The head of the 3 ← 0 band of ¹¹B²⁹Si

For the ⁴Σ⁻ state of ¹¹B²⁹Si, with electron spin ignored, let ρ = r/(1.92 Å) > 0 be the scaled bond length and z = 1 − 1/ρ. At rotational quantum number J, in cm⁻¹,

H_J = 0.5732(−d²/dρ² + J(J + 1)/ρ²) + V, V = 238200z² − 256000z³ − 245000z⁴ + 222000z⁵ + 3100000z⁶.

The constant B = 0.5732 belongs to the reduced mass 7.9781 u. V was fitted to CCSD(T)/def2-TZVPP energies from 1.66 to 2.37 Å (rms error 2 cm⁻¹ about its unrounded minimum) and made to keep a single well outside that range; the rounded numbers define H_J.

Its eigenvalues are E(v, J), v = 0, 1, …. The R branch has lines R(J) = E(3, J + 1) − E(0, J). Find a J at which they stop rising and turn back, and prove it. All claims are about this model, not about experiment.

Bounds, including derived ones, are rounded outwards (lower ones down, upper ones up). Widths come from the rounded bounds, not all of which are printed.

An uncertified grid solution has rotational constants B₀ = 0.57043 and B₃ = 0.55372. With m = J + 1 the lines are then near 2150.19 + 1.12415m − 0.01671m², highest at J ≈ 32.6. The centrifugal term −4Dm³, with D = 0.5732²/238200 = 1.38×10⁻⁶, moves this to 32.1, and the grid's own lines peak at J = 32. A proof needs opposite signs for

R(32) − R(31) = E(3, 33) − E(3, 32) − E(0, 32) + E(0, 31),
R(33) − R(32) = E(3, 34) − E(3, 33) − E(0, 33) + E(0, 32).

Upper bounds alone decide neither. Sharp lower bounds up to v = 3 need a rough one on v = 4. Sturm's theorem gives V ≥ 173000(z − 0.0023)² − 4 on z < 1. This Kratzer potential has the exact levels 173000·0.9977²·(1 − g/n²) − 4, with g = 173000/0.5732 = 301814.375 and n = v + ½ + √(g + (J + ½)²). Hence E(4, 31) ≥ 3333.4 (n = 554.778680), E(4, 32) ≥ 3368.8 (n = 554.836829), E(4, 33) ≥ 3405.3 (n = 554.896789) and E(4, 34) ≥ 3442.9 (n = 554.958559).

At J = 33, the 4 functions ρ^(630.9 + k) exp(−622ρ), k = 0, 1, 2, 3, have Ritz values θ = 1006.329, 1728.172, 2439.118, 3139.448, rounded up. The residuals (H − θᵢ)φᵢ of the Ritz vectors have the Gram matrix

G ≈ [36.0269, −164.062, 11.3697, 17.5576; −164.062, 774.106, −271.359, 77.5476; 11.3697, −271.359, 1934.82, −646.703; 17.5576, 77.5476, −646.703, 3657.30].

The distances to 3405.3 are d = 2398.97, 1677.13, 966.182, 265.853. Lehmann's lower bounds are the eigenvalues of the matrix form of Temple's formula,

θᵢδᵢⱼ − Gᵢⱼ/√(dᵢdⱼ) ≈ [1006.313, 0.082, −0.007, −0.022; 0.082, 1727.710, 0.213, −0.116; −0.007, 0.213, 2437.115, 1.276; −0.022, −0.116, 1.276, 3125.691],

namely E(0, 33) ≥ 1006.313, E(1, 33) ≥ 1727.709, E(2, 33) ≥ 2437.112 and E(3, 33) ≥ 3125.692.

The table's first two rows take their upper bounds from ρ^630.9 to ρ^633.9, times exp(−622ρ), and each later row adds one power at either end. Widths of enclosures are relative to 2B = 1.1464, the spacing of lines near the band's origin. Bounds that are not printed are kept to 7 decimals. Lehmann's times leave out optimizing the Kratzer potential and the exponents.

lower bounds | width of E(0, 33) | width of E(3, 33) | R(32) − R(31) | R(33) − R(32) | time
Kratzer | 5330% | 30000% | [−405, 406] | [−405, 406] | 200 ms
Lehmann, 4 functions | 1.4% | 1200% | [−14, 14] | [−14, 14] | 30 ms
Lehmann, 6 functions | 0.0061% | 1150% | [−14, 14] | [−14, 14] | 30 ms
Lehmann, 8 functions | 1.7×10⁻⁵% | 3.4% | [−0.022, 0.058] | [−0.056, 0.022] | 30 ms
Lehmann, 10 functions | 8.7×10⁻⁶% | 0.18% | [0.0153, 0.0195] | [−0.0197, −0.0152] | 40 ms
Lehmann, 12 functions | 8.7×10⁻⁶% | 0.0037% | [0.017428, 0.017512] | [−0.017396, −0.017310] | 50 ms

Both signs are first decided with 10 functions. The last row gives

J | E(0, J) | E(3, J + 1) | R(J)
31 | [932.5407227, 932.5407228] | [3101.386835, 3101.386876] | [2168.8461122, 2168.8461533]
32 | [968.8666971, 968.8666972] | [3137.730279, 3137.730321] | [2168.8635818, 2168.8636239]
33 | [1006.3159696, 1006.3159697] | [3175.162198, 3175.162241] | [2168.8462283, 2168.8462714]

So the R branch of ¹¹B²⁹Si turns back at J = 32, about 18.7 cm⁻¹ above the band's origin. The rigid estimate 32.6 is 1 line too late, and the corrected one, 32.1, names the right line.

Gaps and ratios use the printed bounds unless stated. Intermediate decimals and uncertified values are each rounded from full precision, but the formula for the lines and both estimates of J use the printed constants.